Free energy of the spin-½ XY antiferromagnet in a field on the hexagonal diamond lattice with two types of bond at T = 5

The infinite hexagonal diamond lattice has sites A, B, C and D in each cell (x,y,z). With a bare letter meaning cell 0, the bonds of type 1 are the translates of A–B, A–B(−1,0,0), A–B(0,−1,0), C–D, C–D(1,0,0) and C–D(0,1,0); those of type 2 are the translates of A–D(0,0,−1) and B–C. Each site has Pauli matrices X, Y, Z, and H is the sum of XᵢXⱼ + YᵢYⱼ over bonds of type 1, 2 XᵢXⱼ + 2 YᵢYⱼ over bonds of type 2 and −3 Zᵢ over sites. Bound f = −T ln tr e^(−H/T) per site.

Bounds are rounded outwards (lower ones down, upper ones up). Gaps and their scale Δ come from the printed numbers, and Δ is rounded up.

Cover the lattice with copies of a tile of N sites. The product of their Gibbs states gives Nf ≤ −T ln tr e^(−H_tile/T) + ⟨cut bonds⟩ (Gibbs–Bogoliubov). For a lower bound, put bonds related by H's symmetries in one class, and divide each coupling in the tile by the share of its class that the tiles keep. H is then the mean of that tiling's symmetric images, and as f is concave in H, Nf is at least the scaled tile's free energy.

The tile 1 = B, 2 = C, 3 = D, 4 = A(0,0,1) has these levels, with Sᶻ = ΣZᵢ/2.
Sᶻ = 0: on ↑↑↓↓, ↑↓↑↓, ↑↓↓↑, ↓↑↑↓, ↓↑↓↑, ↓↓↑↑, [0, 2, 0, 0, 0, 0; 2, 0, 4, 4, 0, 0; 0, 4, 0, 0, 4, 0; 0, 4, 0, 0, 4, 0; 0, 0, 4, 4, 0, 2; 0, 0, 0, 0, 2, 0] gives −2√17, −2, 0 (×2), 2, 2√17
Sᶻ = ±1: on ↑↑↑↓, ↑↑↓↑, ↑↓↑↑, ↓↑↑↑, [0, 4, 0, 0; 4, 0, 2, 0; 0, 2, 0, 4; 0, 0, 4, 0] gives −1 − √17, 1 − √17, −1 + √17, 1 + √17
Sᶻ = ±2: 0
These are without the field, which adds −6 Sᶻ.
The trace is e^(12/5) + e^(2.22) + e^(1.82) + e^(1.65) + e^(0.58) + … ≈ 40.76, and the cut bonds average zero, so f ≤ −4.6346. Scaling 2–3 by 6 makes the trace e^(3.842) + e^(2.88) + 2e^(12/5) + 2e^(1.44) + e^(0.96) + … ≈ 100.75, so f ≥ −5.7659.

These are the bounds from the tiles found to keep the most squared coupling, with times that leave out that search.
N | bonds kept | f ≥ | f ≤ | time
4 | 3 of 8 | −5.7659 | −4.6346 | 0.03 s
8 | 8 of 16 | −5.2138 | −4.6695 | 0.06 s
12 | 13 of 24 | −5.1296 | −4.6811 | 3 s

Now order the sites by z, then y, then x, then letter. Give each a shield, a few earlier sites, and let h be its bonds to earlier sites plus its field. By strong subadditivity, f is at least the mean over sites of ⟨h⟩ − T[S(site and shield) − S(shield)]. Each term alone is at least −T ln λmax(R), where R is e^(−h/T) traced over the site.
A has the earlier neighbours B(−1,0,0), B(0,−1,0), D(0,0,−1), and R has eigenvalues 2.473, 2.489, 2.660, 2.797, 2.817, 3.026, 3.527, 3.583. Its shield then grows by D(0,1,−1), D(1,0,−1).
B has the earlier neighbour A, and R has eigenvalues 2.440, 2.474. Its shield then grows by D(0,1,−1), D(1,0,−1), B(1,−1,0), C(−1,0,0).
C has the earlier neighbour B, and R has eigenvalues 2.660, 2.797. Its shield then grows by C(−1,0,0), C(1,−1,0), C(0,−1,0), C(2,−1,0).
D has the earlier neighbours C, C(−1,0,0), C(0,−1,0), and R has eigenvalues 2.440 (×2), 2.474 (×2), 2.585, 2.687, 2.976, 3.011. Its shield then grows by D(−1,0,0), D(1,−1,0).
So −(5/4) ln(3.583 × 2.474 × 2.797 × 3.011) gives f ≥ −5.40. The Markov entropy decomposition instead minimizes that mean over density matrices that agree wherever their images under H's symmetries overlap, with shields grown to k sites. Its gap to the best tiling's f ≤ −4.6811 is given relative to Δ = 1.38, the most that the best lower bound lets f lie below −T ln 2.
k | unknown averages | f ≥ | gap/Δ | time
1 | 34 | −5.0354 | 26% | 0.2 s
2 | 44 | −4.8966 | 16% | 0.2 s
3 | 79 | −4.8766 | 14% | 0.4 s
4 | 423 | −4.8453 | 12% | 3 s
5 | 1654 | −4.8359 | 11% | 19 s

These are some uncertified averages in the density matrices that attain those bounds, with a dash where none of them holds the sites.
average | k = 1 | k = 2 | k = 5
⟨XX⟩ on A, B | −0.272 | −0.211 | −0.162
⟨XX⟩ on A, D(0,0,−1) | −0.320 | −0.310 | −0.298
⟨Z⟩ on A | 0.411 | 0.432 | 0.441
⟨XX⟩ on B(−1,0,0), B(0,−1,0) | 0.458 | 0.232 | 0.059
⟨XX⟩ on B(−1,0,0), D(0,0,−1) | 0.433 | 0.176 | 0.080
⟨XX⟩ on A, D(0,1,−1) | – | −0.413 | −0.081

With translations as the only lattice symmetry, k = 3 gives −4.9217. For comparison, the high-temperature series −T ln 2 − 8T⁻¹ + (269/6)T⁻³ is no bound. It is set beside the bounds on f here.
T | k = 3 ≥ | tiles ≤ | series
20 | −14.260 | −14.213 | −14.257
10 | −7.706 | −7.609 | −7.687
5 | −4.877 | −4.681 | −4.707
5/2 | −3.940 | −3.585 | −2.064
5/4 | −3.754 | −3.219 | 15.688